Is there a complete gap above band 2 of a rhombohedral lattice with space group R3̄m?

An atom in the infinite continuum has H = −∇² + V with

V = −0.5 [cos(x + z) + cos(y − z) + cos(x − y − z)] + 0.6 [cos(x − 2z) + cos(y + 2z) + cos(x − y + 2z)].

The coordinates are the phases bᵢ·r of the conventional cell's reciprocal basis, so ∇² = ∂x² + ∂x∂y + ∂y² + 0.25∂z², with energies in units of ħ²b₁²/2m. Reciprocal vectors G = (h, j, l) have integer entries with j + l − h divisible by 3, and |G|² = h² + hj + j² + 0.25l². Bound Δ = min E₃(k) − max E₂(k), over the whole Brillouin zone of the primitive cell. Γ is the point k = 0.

Bounds are rounded outwards (lower ones down, upper ones up), and squared distances are rounded up. Percentages and bounds on Δ come from the printed numbers, unless marked “before rounding” or “by slope”.

Term by term V ≥ −(0.5×3 + 0.6×3) = −3.3, and subdividing the cell proves V ≥ v = −1.96.

Symmetry and time reversal leave 1/12 of the zone, a polyhedron with corners (5/12, 5/12, 0), (0, 0, 3/2), (0, 0, −3/2), (3/4, 0, −1/2), (1/4, 0, 3/2), (1/4, 0, −3/2), (2/3, 1/6, −1/2), (1/6, 1/6, 3/2) and (1/6, 1/6, −3/2), where |k|² ≤ 31/48. Plane waves up to a cutoff give upper bounds. On the rest H(k) ≥ d(G) = (|G| − |k|max)² − 1.96. If every d exceeds 0.9, subtracting Σ V|G⟩⟨G|V/(d − 0.9) over them (Schur) gives a lower matrix, whose levels below 0.9 are lower bounds at every k. Where a coarse search puts the edges, the two matrices give:

G² up to | waves | least d | E₂ at Γ | E₃ at (11/24, 1/12, −1)
4.25 | 27 | (√5 − 0.804)² − 1.96 ≈ 0.1 | ≤ 0.377, no lower bound | ≤ 0.583, no lower bound
7.25 | 69 | (√8 − 0.804)² − 1.96 ≈ 2.1 | [0.312, 0.324] | [0.494, 0.517]
12 | 143 | (√13.25 − 0.804)² − 1.96 ≈ 6.1 | [0.32099, 0.32111] | [0.51025, 0.51078]
19.25 | 281 | (√20 − 0.804)² − 1.96 ≈ 11.5 | [0.321058, 0.321060] | [0.510454, 0.510456]

With 281 waves, the symmetry points and corners show that Δ ≤ 0.513 − 0.321 = 0.192:

k | levels for V = 0 | lower bands, roughly | E₂ | E₃
Γ | 0, 5/4 (×6) | −0.39 | [0.321, 0.322] | [0.771, 0.772]
(1/2, 0, 1/2) | 5/16 (×2), 21/16 (×4) | −0.20 | [−0.050, −0.049] | [0.847, 0.848]
(0, 1/2, 1) | 1/2 (×2), 3/4 (×2) | −0.11 | [0.027, 0.028] | [0.512, 0.513]
(0, 0, 3/2) | 9/16 (×2), 17/16 (×6) | −0.12 | [0.184, 0.185] | [0.575, 0.576]
(5/12, 5/12, 0) | 25/48 (×3) | −0.10 | [−0.025, −0.024] | [0.514, 0.516]
(3/4, 0, −1/2) | 5/8 (×3) | −0.10 | [0.089, 0.090] | [0.514, 0.515]
(2/3, 1/6, −1/2) | 31/48 (×4) | −0.09 | [0.059, 0.060] | [0.524, 0.525]

In between, use that H(k) − |k|² is affine in k. Cut the domain into seven cells and freeze the two lowest states of each centre. Their top Ritz value is at least E₂ and convex in k, so the corners prove E₂ ≤ 1.443:

corners (worst 6 cells) | top Ritz value there
(5/12, 5/12, 0), (0, 0, 3/2), (0, 0, −3/2), (1/4, 0, −3/2) | 0.096, 1.443, 0.660, 0.465
(5/12, 5/12, 0), (0, 0, 3/2), (3/4, 0, −1/2), (1/4, 0, −3/2) | 0.063, 1.050, 0.158, 0.813
(5/12, 5/12, 0), (0, 0, 3/2), (3/4, 0, −1/2), (1/4, 0, 3/2) | 0.130, 0.575, 0.323, 0.241
(5/12, 5/12, 0), (0, 0, 3/2), (1/4, 0, 3/2), (1/6, 1/6, 3/2) | 0.271, 0.409, 0.134, 0.096
(5/12, 5/12, 0), (0, 0, −3/2), (1/4, 0, −3/2), (1/6, 1/6, −3/2) | 0.309, 0.392, 0.179, 0.087
(5/12, 5/12, 0), (3/4, 0, −1/2), (2/3, 1/6, −1/2), (1/6, 1/6, −3/2) | 0.108, 0.166, 0.078, 0.308

For E₃, cut the domain afresh, and in each cell add to the lower matrix a large multiple of the projector on the centre's two lowest states. That has rank two, so the least eigenvalue μ is still at most E₃. For any point c, μ − |k − c|² is concave in k, so its least value at the corners bounds the whole cell. With rounded entries this gives E₃ ≥ −0.304:

corners (worst 6 cells) | μ there | c | squared distance to c | least difference
(5/12, 5/12, 0), (0, 0, 3/2), (3/4, 0, −1/2), (1/4, 0, −3/2) | 0.450, 0.251, 0.423, 0.304 | (0.12, 0, 0.03) | 0.386, 0.555, 0.468, 0.603 | −0.304
(5/12, 5/12, 0), (0, 0, 3/2), (0, 0, −3/2), (1/4, 0, −3/2) | 0.435, 0.260, 0.328, 0.317 | (0.12, 0, 0.04) | 0.386, 0.548, 0.608, 0.610 | −0.293
(5/12, 5/12, 0), (0, 0, 3/2), (3/4, 0, −1/2), (1/4, 0, 3/2) | 0.369, 0.300, 0.332, 0.364 | (0.37, 0, 0.52) | 0.263, 0.377, 0.405, 0.255 | −0.077
(5/12, 5/12, 0), (0, 0, 3/2), (1/4, 0, 3/2), (1/6, 1/6, 3/2) | 0.352, 0.419, 0.458, 0.464 | (0.22, 0.22, 0.7) | 0.239, 0.306, 0.203, 0.169 | 0.113
(5/12, 5/12, 0), (0, 0, −3/2), (1/4, 0, −3/2), (1/6, 1/6, −3/2) | 0.375, 0.429, 0.450, 0.469 | (0.22, 0.22, −0.71) | 0.243, 0.302, 0.199, 0.165 | 0.127
(5/12, 5/12, 0), (3/4, 0, −1/2), (1/4, 0, −3/2), (1/6, 1/6, −3/2) | 0.436, 0.448, 0.402, 0.430 | (0.33, 0.2, −0.78) | 0.226, 0.152, 0.192, 0.163 | 0.210

Conversely, E₂ ≥ 0.321058 at Γ and E₃ ≤ 0.510456 at (11/24, 1/12, −1), so Δ ≤ 0.189398. The slack is the distance to that, as a share of its size. Now bisect the worst cell repeatedly, each half keeping its parent's bound if that is better. Here the corner values and distances aren't rounded. For comparison, the last column uses only that √(E + 1.96) has slope at most 1 in k, with at least as many cells.

cells | max E₂ ≤ | min E₃ ≥ | Δ ≥ | slack | time | Δ ≥, by slope
7 + 7 | 1.443 | −0.301 | −1.744 | 1021% | 0.4 s | −5.476
40 + 40 | 0.409 | 0.354 | −0.055 | 129% | 3.6 s | −2.017
200 + 200 | 0.322 | 0.478 | 0.156 | 18% | 19 s | −0.799
200 + 800 | 0.3215 | 0.5086 | 0.1871 | 1.2% | 67 s | −0.301

So 0.1871 ≤ Δ ≤ 0.189398, and the gap is complete. Before rounding, the cutoff's uncertainty in the two levels behind the upper bound makes up under 1% of this interval. Discarding the cells whose bounds rule them out puts the maximum within 0.27 of Γ, up to symmetry. The symmetry points and corners alone overestimate Δ by at least 0.512 − 0.322 − 0.1894 = 0.0006.

The same proof at other depths gives:

V scaled by | max E₂ | min E₃ | Δ
0.25 | [1.066, 1.067] | [0.576, 0.606] | [−0.491, −0.460]
0.5 | [0.839, 0.840] | [0.561, 0.605] | [−0.279, −0.234]
0.75 | [0.588, 0.589] | [0.532, 0.569] | [−0.057, −0.019]
1 | [0.321058, 0.3215] | [0.5086, 0.510456] | [0.1871, 0.189398]

The gap opens between 0.75 and 1 times this depth.